Contact forces on a line: energy bounds for AAB, AAC and AABC with masses 1 : 4 : 2

Particles on a continuous line, at zero total momentum, have H = Σpᵢ²/2mᵢ − Σgᵢⱼ δ(xᵢ − xⱼ), with ħ = 1, masses m_A = 1, m_B = 4 and m_C = 2, and couplings g_AA = 0, g_AB = 4, g_AC = 4 and g_BC = 3. Like particles are bosons. Bound the bottom E of the spectrum of AAB, AAC and AABC, and test its stability.

Bounds given as decimals are rounded outwards (lower ones down, upper ones up), and decimal values of ε down. Percentages come from the printed numbers.

Pairs. If the kinetic energy is shared out as Σaᵢⱼpᵢⱼ², with pᵢⱼ conjugate to xᵢ − xⱼ, each attractive pair contributes at least −g²/4a. With μ the reduced mass, the naive a = 1/[2μ(N − 1)], for N particles, drops the pairs' overall motion, and Hall and Post's a = (mᵢ + mⱼ)/(2μΣm) does not. Their optimized version also mixes spectators' momenta into each pᵢⱼ (particles are numbered alphabetically). Percentages are gaps to the best upper bound, relative to its size.
For AAB, the attractive pairs AB get a = 5/16 and E ≥ 2 × (−64/5) = −128/5 (99%), or a = 25/48 and E ≥ 2 × (−192/25) = −384/25 (19%). With p₁₃ = (p₁ − p₃)/2 − (75/188)p₂, the shares can be a = 0.6186, rounded down, and E ≥ −12.94 (0.60%).
For AAC, the attractive pairs AC get a = 3/8 and E ≥ 2 × (−32/3) = −64/3 (97%), or a = 9/16 and E ≥ 2 × (−64/9) = −128/9 (31%). With p₁₃ = (p₁ − p₃)/2 − (21/64)p₂, the shares can be a = 0.7281, rounded down, and E ≥ −10.99 (1.6%).
For AABC, the attractive pairs AB, AC and BC get a = (5/24, 1/4, 1/8) and E ≥ 2 × (−96/5) + 2 × (−16) − 18 = −442/5 (106%), or a = (25/64, 9/32, 9/32) and E ≥ 2 × (−256/25) + 2 × (−128/9) − 8 ≥ −56.93 (33%). With p₁₃ = (p₁ − p₃)/2 − (67/200)p₂ − (1/4)p₄, p₁₄ = (p₁ − p₄)/2 − (27/113)p₂ − (37/226)p₃ and p₃₄ = (p₃ − p₄)/2 + (13/126)(p₁ + p₂), the shares can be a = (0.3932, 0.4131, 0.2324), rounded down, and E ≥ −49.40 (15%).

Orderings. Cut space into the orderings of the particles, and split each contact's g into shares y and y′ for the two orderings that meet there. In one ordering, give the particles numbers u that step up by y from left to right. Completing the squares |∂ᵢΨ + 2mᵢuᵢΨ|², with Σmu shifted to 0, absorbs those shares and leaves the energy ε = −2[Σmu² − (Σmu)²/Σm], so E ≥ min ε. One choice is y = g/2. Another is Barta's, 2mᵢuᵢ = −∂ᵢ ln ψ for ψ = exp(−Σκᵢⱼ|xᵢ − xⱼ|) with κ = μg, and then ε is ψ's local energy. Mirror images are counted together.
For AAB, κ = 0 (AA) and 16/5 (AB).
ordering | ε for y = g/2 | 2mu from ψ | its ε
AAB | −32/3 | −16/5, −16/5, 32/5 | −384/25
ABA | −16 | −16/5, 0, 16/5 | −256/25
Halving is limited by ABA, where u = (0, 2, 4) and E ≥ −2[32 − 12²/6] = −16 (24%). Barta's choice is limited by AAB, and gives E ≥ −384/25 (19%).
For AAC, κ = 0 (AA) and 8/3 (AC).
ordering | ε for y = g/2 | 2mu from ψ | its ε
AAC | −8 | −8/3, −8/3, 16/3 | −128/9
ACA | −16 | −8/3, 0, 8/3 | −64/9
Halving is limited by ACA, where u = (0, 2, 4) and E ≥ −2[24 − 8²/4] = −16 (48%). Barta's choice is limited by AAC, and gives E ≥ −128/9 (31%).
For AABC, κ = 0 (AA), 16/5 (AB), 8/3 (AC) and 4 (BC).
ordering | ε for y = g/2 | 2mu from ψ | its ε
AABC | −99/4 | −88/15, −88/15, 12/5, 28/3 | −56.92
AACB | −33 | −88/15, −88/15, 4/3, 52/5 | −48.39
ABAC | −64 | −88/15, −4, 8/15, 28/3 | −41.13
ABCA | −583/16 | −88/15, −4, 4, 88/15 | −40.42
ACAB | −80 | −88/15, −4, −8/15, 52/5 | −34.88
BAAC | −44 | −52/5, 8/15, 8/15, 28/3 | −35.59
Halving is limited by ACAB, where u = (0, 2, 4, 6) and E ≥ −2[168 − 32²/8] = −80 (86%). Barta's choice is limited by AABC, and gives E ≥ −56.92 (33%).

Best shares. Maximizing min ε, with y + y′ ≥ g at each contact, is a convex problem, whose solution is rounded here. The last column compares its multipliers with the orderings' probabilities in the best one-term trial state, each rounded so that they add up to 1. For AAB:
ordering | y | ε | probability
AAB | 0, 2.2 | −12.91 | 0.551 / 0.516
ABA | 1.8, 1.8 | −12.96 | 0.449 / 0.484
So E ≥ −12.96, and with six decimals in y, E ≥ −12.931 (0.53%, 0.05 s).
For AAC:
ordering | y | ε | probability
AAC | 0, 2.34 | −10.96 | 0.586 / 0.532
ACA | 1.66, 1.66 | −11.03 | 0.414 / 0.468
So E ≥ −11.03, and with six decimals in y, E ≥ −10.99 (1.6%, <0.01 s).
For AABC:
ordering | y | ε | probability
AABC | 0, 2.795, 1.795 | −43.14 | 0.186 / 0.161
AACB | 0, 2.814, 1.205 | −43.13 | 0.145 / 0.136
ABAC | 2.179, 1.205, 1.849 | −43.12 | 0.175 / 0.177
ABCA | 2.44, 1.5, 2.151 | −43.14 | 0.271 / 0.284
ACAB | 1.833, 1.186, 1.56 | −43.15 | 0.138 / 0.149
BAAC | 1.821, 0, 2.167 | −43.14 | 0.085 / 0.093
So E ≥ −43.15, and with six decimals in y, E ≥ −43.14 (0.44%, 0.03 s).

Upper bounds. The state exp(−Σ c × gap between neighbours) is continuous if each rate c depends only on the two groups that the gap separates, and an ordering then has weight Π1/c, as does its mirror image.
For AAB, ψ has c = 16/5 (A|AB) and 32/5 (B|AA), and the weighted mean of its ε gives E ≤ −64/5. Rates (3.3, 6.2) give −12.846, and a sum of six such terms gives −12.863 (0.2 s).
For AAC, ψ has c = 8/3 (A|AC) and 16/3 (C|AA), and the weighted mean of its ε gives E ≤ −32/3. Rates (2.9, 5.1) give −10.78, and a sum of six such terms gives −10.82 (0.2 s).
For AABC, ψ has c = 88/15 (A|ABC), 52/5 (B|AAC), 28/3 (C|AAB), 176/15 (AA|BC) and 148/15 (AB|AC), and the weighted mean of its unrounded ε gives E ≤ −42.69. Rates (5.8, 11, 9.3, 11, 10) give −42.80, and a sum of six such terms gives −42.95 (2.5 s).

Result. The same method bounds the fragments, whose energies are the break-up thresholds. For AAB, −12.931 ≤ E ≤ −12.863. The thresholds obey E(AB) ≥ −32/5 and E(AA) ≥ 0, so AAB is stable by at least 6.4. For AAC, −10.99 ≤ E ≤ −10.82. The thresholds obey E(AC) ≥ −16/3 and E(AA) ≥ 0, so AAC is stable by at least 5.4. For AABC, −43.14 ≤ E ≤ −42.95. The thresholds obey E(ABC) ≥ −24.02, E(AAB) ≥ −12.94, E(AC) + E(AB) ≥ −11.74 and E(AAC) ≥ −10.99, and the rest are no lower than the last, so AABC is stable by at least 18.